The second electron miniband of a GaAs/AlGaAs superlattice with seven layers in 29.7 nm

At zero in-plane momentum, an electron's envelope u(z) has H = −(d/dz) p (d/dz) + V, with p = (38.1/m) meV nm² for a relative mass m. These model layers repeat without end:

layer | material | d (nm) | V (meV) | m
1 | Al0.3Ga0.7As | 1.5 | 250 | 0.092
2 | GaAs | 7 | 0 | 0.067
3 | Al0.3Ga0.7As | 3 | 250 | 0.092
4 | GaAs | 8 | 0 | 0.067
5 | Al0.3Ga0.7As | 2 | 250 | 0.092
6 | GaAs | 7 | 0 | 0.067
7 | Al0.1Ga0.9As | 1.2 | 85 | 0.075

Enclose miniband 2 for all Bloch vectors, in meV.

All bounds are rounded outwards (lower ones down, upper ones up). Widths, gaps and percentages come from the printed bounds.

A free (Neumann) cut lets u jump, so it can only lower the levels. A hard (Dirichlet) one forces u = 0, and can only raise them. Neither leaves any dependence on the Bloch vector. Cutting all seven interfaces leaves boxes with levels V + p(jπ/d)², from j = 0 if free and j = 1 if hard. Here p ≈ 414.13, 569, 414.13, 569, 414.13, 569, 508 and pπ²/d² ≈ 1817, 115, 454, 87.7, 1022, 115, 3482. Rounded outwards, the free levels start 0, 0, 0 and the hard ones 88, 115, 115.

Cutting through the middles of layers 1, 3 and 5 leaves three wells.

between layers | lowest free levels ≥ | lowest hard levels ≤
1 and 3 | 37.5 | 64.1
3 and 5 | 34.2, 138.7 | 50.1, 202.1
5 and 1 | 35.1, 141.7 | 55.9, 224.3

Sorted, these put miniband 2 in [35.1, 55.9] and miniband 3 above 37.5, which doesn't separate them.

Each level is certified by a count. A layer's solution with end values u and w gives ⟨H − E⟩ = a(u² + w²) − 2buw, where q = √(|E − V|/p), a = pq cot qd and b = pq/sin qd (hyperbolic if E < V). Adding these forms gives an exact Schur complement, a cyclic matrix in which neighbouring interfaces couple by −b (the last by +b if u is antiperiodic). So the levels below E number Σ ⌊qd/π⌋, over layers with E > V, plus that matrix's negative pivots (Wittrick–Williams).

By Floquet theory the bottom of miniband 2 is the second antiperiodic level. At E = 42, with p and q unrounded in the later columns:

layer | E − V | q | qd | a | b
1 | −208 | 0.7087 | 1.063 | 373.01 | 230.21
2 | 42 | 0.2718 | 1.902 | −53.21 | 163.45
3 | −208 | 0.7087 | 2.126 | 301.97 | 71.04
4 | 42 | 0.2718 | 2.174 | −106.49 | 187.68
5 | −208 | 0.7087 | 1.417 | 330.12 | 151.13
6 | 42 | 0.2718 | 1.902 | −53.21 | 163.45
7 | −43 | 0.2909 | 0.349 | 440.40 | 414.85

From the interface before layer 1, the diagonal is 813.41, 319.80, 248.76, 195.48, 223.63, 276.91, 387.19 and the corner entry 414.85. These rounded entries have pivots 813, 255, 144, 160, 4.0, −5398, 3.4, of the same signs as the exact ones, so the count is 0 + 1 = 1 and the bottom is above 42.

The top of miniband 2 is the second periodic level. At E = 46.7:

layer | E − V | q | qd | a | b
1 | −203.3 | 0.7006 | 1.051 | 370.96 | 231.13
2 | 46.7 | 0.2866 | 2.006 | −75.77 | 179.71
3 | −203.3 | 0.7006 | 2.102 | 298.96 | 72.00
4 | 46.7 | 0.2866 | 2.293 | −143.44 | 217.10
5 | −203.3 | 0.7006 | 1.401 | 327.63 | 152.15
6 | 46.7 | 0.2866 | 2.006 | −75.77 | 179.71
7 | −38.3 | 0.2746 | 0.329 | 438.54 | 415.77

From the interface before layer 1, the diagonal is 809.50, 295.19, 223.19, 155.52, 184.19, 251.86, 362.77 and the corner entry −415.77. These rounded entries have pivots 810, 229, 82.3, 92.5, −325, 323, −2.2, of the same signs as the exact ones, so the count is 0 + 2 = 2 and the top is below 46.7.

Bisecting on the same count gives the levels for each choice of cut:

cut at | bottom ≥ | top ≤ | excess over the last row's width | time
every interface | 0 | 115 | 2422% | –
every barrier | 35.1 | 55.9 | 356% | 0.4 s
middle of layer 1 only | 39.9 | 51.9 | 163% | 0.1 s on average
middle of layer 2 only | 41.91 | 48.43 | 43% | –
middle of layer 3 only | 42.06 | 46.83 | 4.6% | –
middle of layer 4 only | 40.0 | 53.7 | 200% | –
middle of layer 5 only | 37.0 | 47.4 | 128% | –
middle of layer 6 only | 37.0 | 49.7 | 179% | –
middle of layer 7 only | 41.2 | 52.3 | 143% | –
no cut | 42.08 | 46.64 | – | 0.1 s

The free cut in layer 5 loses about 5.1 at the bottom. Adding γu² just after it and subtracting γu² just before it changes nothing in the uncut crystal, but makes the bound 41.94 at γ = −770, 42.08 at γ = −1500 and 42.04 at γ = −3100 meV nm. These γ are chosen from the uncut crystal's edge state, as about half, once and twice its p(du/dz)/u ≈ −1542 there.

With no cut, the bottom is also at most 42.09 and the top at least 46.63, so the width lies in [4.54, 4.56]. Miniband 1 ends in [37.02, 37.03], so the gap below lies in [5.05, 5.07]. Miniband 3 starts in [53.77, 53.78], so the gap above lies in [7.13, 7.15].